Diamagnetism and the Landau bound combined

(a) A particle in the plane has H = Π² + V, where Π = p − A and ħ = 2m = 1. The field curl A is B = r² + 1, and V = r²/2. Enclose its lowest energy E₀ over all angular momenta.
(b) As in (a), with B = r² + 2.
(c) As in (a), with B = r² + 4.

Bounds are rounded outwards (lower ones down, upper ones up). Gaps and percentages come from the rounded numbers as printed.

(a) As [Π₁, Π₂] = iB, Π² − B is a square. By the diamagnetic inequality also Π² ≥ div W − W² for any radial field W, with div W = W′ + W/r. Mixing them in shares θ and 1 − θ gives H ≥ U = V + θB + (1 − θ)(div W − W²).

θ = 1 has U = 3r²/2 + 1, and so E₀ ≥ 1.

θ = 0 with W = 2r/3 has
  U = r²/2 + (4/3 − 4r²/9) = r²/18 + 4/3
  U − 4/3 = r²/18 ≥ 0
so E₀ ≥ 4/3 > 1.333.

θ = 1/2 with W = 7r/5 has
  U = r²/2 + (1/2)(r² + 1) + (1/2)(14/5 − 49r²/25) = r²/50 + 19/10
  U − 19/10 = r²/50 ≥ 0
so E₀ ≥ 19/10 = 1.9.

Upper bound. Take A azimuthal, of size r³/4 + r/2. Radial states see the potential r⁶/16 + r⁴/4 + 3r²/4. The state ψ = e^(−ar²/2) has ⟨rⁿ⁺²⟩/⟨rⁿ⟩ = (n + 2)/(2a), and kinetic energy a. So ⟨H⟩ = a + 3/(8a³) + 1/(2a²) + 3/(4a), which has a minimum near a = 1.42, and a = 3/2 gives E₀ ≤ 3/2 + 1/9 + 2/9 + 1/2 = 7/3 < 2.334.

So 1.900 ≤ E₀ ≤ 2.334, a gap of 22% of ⟨Π²⟩ (1.94). Numerically (uncertified) E₀ ≈ 2.3026. On the same scale the lower bounds 1.000, 1.333 and 1.900 miss it by 67%, 50% and 21%, and the upper by 1.6%.

(b) θ = 1 has U = 3r²/2 + 2, and so E₀ ≥ 2.

θ = 0 with W = 2r/3 has
  U = r²/2 + (4/3 − 4r²/9) = r²/18 + 4/3
  U − 4/3 = r²/18 ≥ 0
so E₀ ≥ 4/3 > 1.33.

θ = 3/4 with W = 11r/5 has
  U = r²/2 + (3/4)(r² + 2) + (1/4)(22/5 − 121r²/25) = r²/25 + 13/5
  U − 13/5 = r²/25 ≥ 0
so E₀ ≥ 13/5 = 2.6.

Upper bound. Take A azimuthal, of size r³/4 + r. Radial states see the potential r⁶/16 + r⁴/2 + 3r²/2. The state ψ = e^(−ar²/2) has ⟨rⁿ⁺²⟩/⟨rⁿ⟩ = (n + 2)/(2a), and kinetic energy a. So ⟨H⟩ = a + 3/(8a³) + 1/a² + 3/(2a), which has a minimum near a = 1.74, and a = 5/3 gives E₀ ≤ 5/3 + 81/1000 + 9/25 + 9/10 = 9023/3000 < 3.01.

So 2.60 ≤ E₀ ≤ 3.01, a gap of 15% of ⟨Π²⟩ (2.69). Numerically (uncertified) E₀ ≈ 2.988. On the same scale the lower bounds 2.00, 1.33 and 2.60 miss it by 37%, 62% and 14%, and the upper by 0.82%.

(c) θ = 1 has U = 3r²/2 + 4, and so E₀ ≥ 4.

θ = 0 with W = 2r/3 has
  U = r²/2 + (4/3 − 4r²/9) = r²/18 + 4/3
  U − 4/3 = r²/18 ≥ 0
so E₀ ≥ 4/3 > 1.333.

θ = 9/10 with W = 11r/3 has
  U = r²/2 + (9/10)(r² + 4) + (1/10)(22/3 − 121r²/9) = r²/18 + 13/3
  U − 13/3 = r²/18 ≥ 0
so E₀ ≥ 13/3 > 4.333.

Upper bound. Take A azimuthal, of size r³/4 + 2r. Radial states see the potential r⁶/16 + r⁴ + 9r²/2. The state ψ = e^(−ar²/2) has ⟨rⁿ⁺²⟩/⟨rⁿ⟩ = (n + 2)/(2a), and kinetic energy a. So ⟨H⟩ = a + 3/(8a³) + 2/a² + 9/(2a), which has a minimum near a = 2.51, and a = 5/2 gives E₀ ≤ 5/2 + 3/125 + 8/25 + 9/5 = 1161/250 = 4.644.

So 4.333 ≤ E₀ ≤ 4.644, a gap of 7.0% of ⟨Π²⟩ (4.44). Numerically (uncertified) E₀ ≈ 4.6375. On the same scale the lower bounds 4.000, 1.333 and 4.333 miss it by 14%, 74% and 6.9%, and the upper by 0.15%.